Delsarte–Yudin bounds for 47 axes on ℝP² with the logarithmic repulsion −ln r

N = 47 undirected axes in ℝ³ act as classical particles. Two at an angle θ have the distance r = sin θ. The energy E sums −ln r over all 1081 pairs, and E₀ is its minimum.

Bounds are rounded outwards (lower ones down, upper ones up). Gaps come from the printed bounds, and shares of the gap are rounded so that they add up.

With t = cos²θ, a pair has f(t) = −½ ln(1 − t). The zonal polynomials of ℝP² are P₁ = (3t − 1)/2, P₂ = (35t² − 30t + 3)/8, P₃ = (231t³ − 315t² + 105t − 5)/16, P₄ = (6435t⁴ − 12012t³ + 6930t² − 1260t + 35)/128, P₅ = (46189t⁵ − 109395t⁴ + 90090t³ − 30030t² + 3465t − 63)/256, P₆ = (676039t⁶ − 1939938t⁵ + 2078505t⁴ − 1021020t³ + 225225t² − 18018t + 231)/1024, … By the addition theorem, each structure factor S_k = 1 + (2/47) Σ_pairs P_k(t) is a sum of squares. For h = Σ c_k P_k,
E = 1104.5 c₀ − 23.5 h(1) + Σ_pairs (f − h) + 23.5 Σ_(k≥1) c_k S_k,
so E₀ ≥ 1104.5 c₀ − 23.5 h(1) if h ≤ f and c₁, c₂, … ≥ 0.

Where should h touch f? The uniform moments are ⟨t^j⟩ = 1/3, 1/5, 1/7, 1/9, 1/11, 1/13, 1/15, 1/17, 1/19, … If S₁ to S_m vanished, a particle's 46 partners would have Σ t^j = 47⟨t^j⟩ − 1 = 44/3, 42/5, 40/7, 38/9, 36/11, 34/13, 32/15, 30/17, 28/19, … up to j = m. Rule m, the Gauss or Radau quadrature for these sums, puts w partners at each root t of a polynomial. As f's derivatives are nonnegative, its Hermite interpolant there is an h ≤ f. Each has c_k ≥ 0, and proves E₀ ≥ 23.5 Σ w f. The last column is the rule's own 1 + Σ w P_(m+1)(t), which no real configuration can make negative. All entries are calculated from the unrounded t and w.
m | polynomial | t (w) | f(t) | lower bound | S_(m+1)
1 | 69t − 22 | 0.319 (46) | 0.1920 | 207.5 | −16
2 | t(110t − 63) | 0 (20.39), 0.573 (25.61) | 0, 0.4252 | 255.8 | −13
3 | 1435t² − 1170t + 111 | 0.110 (29.85), 0.706 (16.15) | 0.05805, 0.6116 | 272.7 | −11
4 | t(2331t² − 2450t + 495) | 0 (12.96), 0.273 (21.85), 0.778 (11.18) | 0, 0.1593, 0.7529 | 279.71 | −8.7
5 | 3696t³ − 4725t² + 1470t − 65 | 0.053 (21.19), 0.407 (16.43), 0.819 (8.39) | 0.02713, 0.2609, 0.8546 | 282.66 | −6.8
6 | t(5577t³ − 8316t² + 3465t − 350) | 0 (9.33), 0.149 (17.1), 0.501 (12.76), 0.841 (6.81) | 0, 0.08062, 0.3475, 0.9203 | 283.853 | −4.5
7 | 122265t⁴ − 204204t³ + 103950t² − 16380t + 385 | 0.028 (15.66), 0.235 (13.82), 0.556 (10.45), 0.851 (6.07) | 0.01436, 0.1341, 0.4056, 0.9518 | 284.222 | −1.1
8 | t(133705t⁴ − 231660t³ + 126126t² − 23100t + 945) | 0 (5.17), 0.057 (12.37), 0.259 (12.51), 0.565 (9.97), 0.852 (5.98) | 0, 0.02918, 0.1499, 0.4159, 0.9556 | 284.253 | 6.9
At m = 9, 46189t⁵ − 90090t³ + 60060t² − 10395t + 252 has a root outside (0, 1). Rule 8 has S₁₀ = 3.5, S₁₁ = −5.5, S₁₂ = 3.5, S₁₃ = −1.5, S₁₄ = 2.0.

For an explicit h of degree 5, round the nodes to 0.05, 0.05, 0.4, 0.4, 0.8, 0.8 (doubled where h is tangent). Calculated unrounded and shown to 5 decimals, f's divided differences are
order 0: 0.02565, 0.02565, 0.25541, 0.25541, 0.80472, 0.80472
order 1: 0.52632, 0.65647, 0.83333, 1.37327, 2.5
order 2: 0.37188, 0.50531, 1.34983, 2.81684
order 3: 0.38122, 1.12603, 3.66752
order 4: 0.99307, 3.38865
order 5: 3.19411
h = 0.02565 + 0.52632(t − 0.05) + 0.37188(t − 0.05)² + 0.38122(t − 0.05)²(t − 0.4) + 0.99307(t − 0.05)²(t − 0.4)² + 3.19411(t − 0.05)²(t − 0.4)²(t − 0.8)
= −0.00075 + 0.53473t − 0.25506t² + 2.56178t³ − 4.43691t⁴ + 3.19411t⁵
= 0.28984 + 0.75476 P₁ + 0.32301 P₂ + 0.15036 P₃ + 0.06222 P₄ + 0.0177 P₅.
Here f − h = (t − 0.05)²(t − 0.4)²(t − 0.8)² f⁽⁶⁾(ξ)/720 ≥ 0, h(1) = 1.5979 and E₀ ≥ 282.5.

Rule 8 violates S₁₁ ≥ 0. Linear programs go further, with h ≤ f proved in interval arithmetic.
degree | k > 8 held at S_k ≈ 0 | nearest shells t (w) with w ≥ 0.01, uncertified | lower bound | next S_k ≤ −0.002 (k ≤ 26) | seconds
11 | 11 | 0.283 (9.88), 0.568 (9.73), 0.852 (5.96) | 284.257 | S₁₂ = −3.7 | 0.04
12 | 11, 12 | 0.377 (3.76), 0.575 (9.06), 0.853 (5.93) | 284.263 | S₁₃ = −2.4 | 0.04
13 | 10, 11, 12, 13 | 0.466 (4.07), 0.59 (7.25), 0.853 (5.88) | 284.273 | S₁₄ = −1.4 | 0.05
14 | 10, 11, 12, 13, 14 | 0.501 (5.32), 0.603 (5.59), 0.853 (5.85) | 284.277 | S₁₇ = −1.7 | 0.04
26 | 10, 11, 12, 13, 14, 17, 20, 21, 22, 23, 26 | 0.506 (5.51), 0.605 (5.31), 0.853 (5.85) | 284.277 | – | 0.07

The best of 1000 numerical descents has, numerically, the point group Ci, 47 inequivalent sites and the Delaunay coordinations 5 (×7), 6 (×39), 7 (×1), with t from 4×10⁻⁶ to 0.885. Its verified energy gives 284.277 ≤ E₀ ≤ 284.401. Random positions average 331.71, so the correlation energy (the amount that the upper bound saves) is 47.31. Relative to the correlation energy, the gap is 163% at degree 1, 60% at 2, 25% at 3, 9.9% at 4, 3.7% at 5, 1.2% at 6, 0.38% at 7, 0.31% at 8, 0.30% at 11, 0.29% at 12, 0.27% at 13, 0.26% at 14 and 0.26% at 26.

Of the remaining gap of 0.124, Σ (f − h) supplies 44.5% (all shares are uncertified, and from unrounded values). Here the trial's pairs are assigned to the relaxed optimum's nearest shell in t, for the first 7 of 10:
r | partners, relaxed | partners, trial | share of gap
0.383 | 5.85 | 5.91 | 41.4%
0.628 | 5.31 | 5.19 | 2.9%
0.703 | 5.51 | 5.74 | 0.2%
0.850 | 4.11 | 4.09 | under 0.1%
0.871 | 6.19 | 5.19 | under 0.1%
0.912 | 0.63 | 2.21 | under 0.1%
0.922 | 3.43 | 2.77 | under 0.1%
The S_k supply 55.5%, with 18.0% from those that the next table leaves out. Forbidding P_k at degree 26 adds the last column to the relative gap. A 0 means zero within the solvers' tolerance.
k | c_k | relaxed S_k | trial S_k | share of gap | loss
1 | 0.778 | 0 | 2.3×10⁻⁶ | under 0.1% | 513%
2 | 0.357 | 0 | 8.6×10⁻⁵ | 0.6% | 136%
6 | 0.0178 | 0 | 0.030 | 10.3% | 2.7%
7 | 0.00438 | 0 | 0.083 | 7.0% | 0.78%
8 | 0 | 0.21 | 0.92 | 0% | 0
9 | 0 | 7.4 | 5.7 | 0% | 0
10 | 0.00107 | 0 | 0.59 | 12.0% | 0.020%
11 | 0.00155 | 0 | 0.26 | 7.6% | 0.032%

No slack term can exceed the gap, so a ground state has every r ≥ 0.2 (by interval bounds on the last f − h; the trial's least is 0.339) and S₁ ≤ 0.124/(23.5c₁) ≤ 0.0068.